Quantum bond vibrations in a C₂₀H₁₄ skeleton with one five-membered ring, one six-membered ring, one seven-membered ring and one eight-membered ring

In a Su–Schrieffer–Heeger model without Coulomb terms, 20 π electrons in all, each of spin ½, move on 20 carbon atoms, bonded along 1–2–3–4–5–6–7–8–9–1, 3–7, 5–15–14–13–12–11–10–6, 10–20–19–18–17–16–11. The one-electron matrix h has −t on each of the 23 bonds, and each t is the coordinate of its own untruncated oscillator, with the potential (t − 1)²/κ and the quantum ω. In units of an unstrained bond's hopping, κ = 0.5 and ω = 0.2. Enclose the ground energy E, counted from the free oscillators' zero-point energy.

Bounds are rounded outwards (lower ones down, upper ones up), and both terms of a bond's energy are rounded so as to lower it. The tables' gaps come from the printed numbers.

At t = 1, det(x + h) = x²⁰ − 23x¹⁸ + 221x¹⁶ − 2x¹⁵ − 1159x¹⁴ + 26x¹³ + 3633x¹² − 128x¹¹ − 6998x¹⁰ + 298x⁹ + 8188x⁸ − 330x⁷ − 5529x⁶ + 148x⁵ + 1924x⁴ − 16x³ − 268x² + 4x + 9. The occupied Hückel levels are −2.510, −2.137, −1.804, −1.622, −1.467, −1.280, −1.126, −0.951, −0.423, −0.236, which before rounding give −27.111. A Lewis structure that doubles 1–9, 2–3, 4–5, 6–10, 7–8, 11–16, 12–13, 14–15, 17–18, 19–20, at t = 1.5, gives E ≤ −10·2.5 = −25.

At any geometry the electrons' energy is at least −tr|X|, with X = h − μ, and tr|X| ≤ tr(A + XA⁻¹X)/2 for every matrix A > 0. That is quadratic in the t's, so H lies above a set of softened harmonic oscillators. For μ = 0 and a diagonal A, each atom adds −A/2. A bond gains −ct², with c the mean of 1/A on its two atoms, and its ground energy is −c/(1 − κc) + (ω/2)(√(1 − κc) − 1).
A = 2, as in McClelland's bound, gives E ≥ −20·1 − 23(0.6667 + 0.0134) = −35.6423. Better, take A = 1.9 on the 14 atoms with two bonds and 2.3 on the six atoms with three bonds:
ten bonds of type 2–2: c = 10/19, 1 − κc = 14/19, energy −0.7143 − 0.0142
eight bonds of type 2–3: c = 210/437, 1 − κc = 332/437, energy −0.6326 − 0.0129
five bonds of type 3–3: c = 10/23, 1 − κc = 18/23, energy −0.5556 − 0.0116
So E ≥ −(14·1.9 + 6·2.3)/2 − 10·0.7285 − 8·0.6455 − 5·0.5672 = −35.485.

From above, relaxing the bonds to t = 1 + κp, with p the bond order, moves the levels to −3.19, −2.76, −2.37, −2.13, −1.90, −1.68, −1.48, −1.22, −0.59, −0.36, at an elastic cost of 4.136. From the unrounded levels, that determinant gives E ≤ −31.220, and mixing in states with one phonon and one electron–hole pair gives E ≤ −31.338 (30 ms). The unrounded levels' HOMO–LUMO gap goes from 0.441 to 0.697. The tables give upper minus lower bound relative to the upper bound's gain over Hückel, here 4.227. The choice A = |X|, with μ at the Fermi level, makes the inequality exact at one geometry. At the relaxed one its diagonal is 1.75, 1.70, 2.03, 1.57, 2.00, 1.87, 2.00, 1.71, 1.75, 1.95, 1.96, 1.65, 1.68, 1.70, 1.63, 1.65, 1.71, 1.68, 1.71, 1.65. The first two rows are worked above, and each later bound is a separate certificate with a full matrix A.
A | E ≥ | gap
a number | −35.6423 | 102%
by number of bonds | −35.485 | 98%
|X| with every t ≈ 1.29 | −32.018 | 16%
|X| at the relaxed geometry | −31.803 | 11%
optimized (20 ms) | −31.769 | 10%

At the relaxed geometry the comparison potential touches the true one and is convex, so for classical nuclei that geometry is the global minimum (to 10⁻⁶ in energy). The optimized A leaves frequencies of 0.63 to 0.88 times ω. Against the determinant it loses 0.549, 5.0% of that in the potential's minimum and 95.0% in zero-point energy, while the phonon admixture gains 0.118. Uncertified:
bonds | Hückel p | relaxed t | mean t in the lower bound
1–2 | 0.71 | 1.36 | 1.35
1–9 | 0.61 | 1.30 | 1.30
2–3 | 0.56 | 1.28 | 1.28
3–4 | 0.55 | 1.26 | 1.26
3–7, 6–10 | 0.50 | 1.26 | 1.25
4–5 | 0.64 | 1.34 | 1.32
5–6 | 0.49 | 1.25 | 1.24
5–15 | 0.46 | 1.20 | 1.22
6–7 | 0.50 | 1.25 | 1.24
7–8 | 0.58 | 1.29 | 1.29
8–9 | 0.70 | 1.36 | 1.35
10–11 | 0.47 | 1.24 | 1.23
10–20 | 0.58 | 1.28 | 1.28
11–12 | 0.48 | 1.21 | 1.23
11–16 | 0.61 | 1.32 | 1.30
12–13 | 0.75 | 1.40 | 1.38
13–14 | 0.52 | 1.22 | 1.24
14–15 | 0.76 | 1.41 | 1.38
16–17 | 0.64 | 1.30 | 1.31
17–18 | 0.65 | 1.34 | 1.32
18–19 | 0.62 | 1.30 | 1.30
19–20 | 0.67 | 1.35 | 1.33

one change | range of relaxed t | E ≥, relaxed A | E ≥, optimized A | E ≤ | gap
ω = 0.03 | as above | −31.308 | −31.308 | −31.240 | 1.6%
ω = 0.3 | as above | −32.094 | −32.024 | −31.388 | 15%
ω = 0.5 | as above | −32.676 | −32.508 | −31.474 | 24%
ω = 1 | as above | −34.130 | −33.616 | −31.642 | 44%
κ = 0.1 | 1.04 to 1.08 | −28.063 | −28.060 | −27.959 | 12%
κ = 0.2 | 1.09 to 1.16 | −29.007 | −28.998 | −28.805 | 11%
κ = 0.3 | 1.13 to 1.24 | −29.944 | −29.928 | −29.649 | 11%
κ = 1.2 | 1.39 to 2.06 | unstable | −38.132 | −37.282 | 8.4%
κ = 1.5 | 1.45 to 2.35 | unstable | −40.856 | −39.871 | 7.7%